Testing the pair occupations of four fermion modes

Let pᵢ = ⟨nᵢ⟩ and pᵢⱼ = ⟨nᵢnⱼ⟩, in percent. Does any state, with any mixture of particle numbers, have these values?
  (a) p₁ = 36, p₂ = 42, p₃ = 62, p₄ = 66, p₁₂ = 20, p₁₃ = 20, p₁₄ = 22, p₂₃ = 14, p₂₄ = 36, p₃₄ = 46
  (b) p₁ = 30, p₂ = 25, p₃ = 40, p₄ = 30, p₁₂ = 0, p₁₃ = 15, p₁₄ = 0, p₂₃ = 15, p₂₄ = 20, p₃₄ = 20
  (c) p₁ = 64, p₂ = 54, p₃ = 62, p₄ = 52, p₁₂ = 24, p₁₃ = 36, p₁₄ = 42, p₂₃ = 24, p₂₄ = 32, p₃₄ = 38
  (d) p₁ = 25, p₂ = 50, p₃ = 55, p₄ = 55, p₁₂ = 15, p₁₃ = 25, p₁₄ = 15, p₂₃ = 25, p₂₄ = 40, p₃₄ = 30

(a) A two-body density matrix must obey the N-representability conditions D, G and Q. Their diagonal parts say that a pair's four outcomes have nonnegative probabilities, pᵢⱼ, pᵢ − pᵢⱼ, pⱼ − pᵢⱼ and 100 − pᵢ − pⱼ + pᵢⱼ:
modes | both | first only | second only | neither
1 2 | 20 | 16 | 22 | 42
1 3 | 20 | 16 | 42 | 22
1 4 | 22 | 14 | 44 | 20
2 3 | 14 | 28 | 48 | 10
2 4 | 36 | 6 | 30 | 28
3 4 | 46 | 16 | 20 | 18
For three modes, the unknown ⟨nᵢnⱼnₖ⟩ cancels between opposite outcomes. All three agree with probability 100 − pᵢ − pⱼ − pₖ + pᵢⱼ + pᵢₖ + pⱼₖ (the T1 condition), and i alone differs with pᵢ − pᵢⱼ − pᵢₖ + pⱼₖ (T2):
modes | agree | each alone differs
1 2 3 | 14 | 10, 28, 48
1 2 4 | 34 | 30, 8, 28
1 3 4 | 24 | 40, 18, 18
2 3 4 | 26 | 38, 38, −2

The negative entry for modes 2, 3 and 4 rules them out. In another form, X = n₂ + n₃ − n₄ is a whole number, so X(X − 1)/2 ≥ 0. As n² = n, its mean in percent would be
  p₄ + p₂₃ − p₂₄ − p₃₄ = 66 + 14 − 36 − 46 = −2,
so no state has these values.

(b) For pairs:
modes | both | first only | second only | neither
1 2 | 0 | 30 | 25 | 45
1 3 | 15 | 15 | 25 | 45
1 4 | 0 | 30 | 30 | 40
2 3 | 15 | 10 | 25 | 50
2 4 | 20 | 5 | 10 | 65
3 4 | 20 | 20 | 10 | 50
For triples:
modes | agree | each alone differs
1 2 3 | 35 | 30, 25, 10
1 2 4 | 35 | 50, 5, 10
1 3 4 | 35 | 35, 5, 25
2 3 4 | 60 | 10, 25, 5

All pass, and a mixture of occupations has these values: 35% 0000, 10% 0011, 10% 0101, 5% 0110, 10% 0111, 15% 1000, 15% 1010.

(c) For pairs:
modes | both | first only | second only | neither
1 2 | 24 | 40 | 30 | 6
1 3 | 36 | 28 | 26 | 10
1 4 | 42 | 22 | 10 | 26
2 3 | 24 | 30 | 38 | 8
2 4 | 32 | 22 | 20 | 26
3 4 | 38 | 24 | 14 | 24
For triples:
modes | agree | each alone differs
1 2 3 | 4 | 28, 42, 26
1 2 4 | 28 | 30, 40, 2
1 3 4 | 38 | 24, 30, 8
2 3 4 | 26 | 36, 32, 6

All pass. But X = n₁ + n₂ + n₃ − n₄ − 1 is a whole number, so X(X − 1)/2 ≥ 0. Its mean in percent would be
  100 − p₁ − p₂ − p₃ + 2p₄ + p₁₂ + p₁₃ − p₁₄ + p₂₃ − p₂₄ − p₃₄ = 100 − 64 − 54 − 62 + 104 + 24 + 36 − 42 + 24 − 32 − 38 = −4,
so no state has these values.

(d) For pairs:
modes | both | first only | second only | neither
1 2 | 15 | 10 | 35 | 40
1 3 | 25 | 0 | 30 | 45
1 4 | 15 | 10 | 40 | 35
2 3 | 25 | 25 | 30 | 20
2 4 | 40 | 10 | 15 | 35
3 4 | 30 | 25 | 25 | 20
For triples:
modes | agree | each alone differs
1 2 3 | 35 | 10, 35, 20
1 2 4 | 40 | 35, 10, 15
1 3 4 | 35 | 15, 15, 35
2 3 4 | 35 | 15, 40, 10

All pass, and a mixture of occupations has these values: 20% 0000, 5% 0010, 15% 0011, 25% 0101, 10% 0110, 10% 1010, 15% 1111.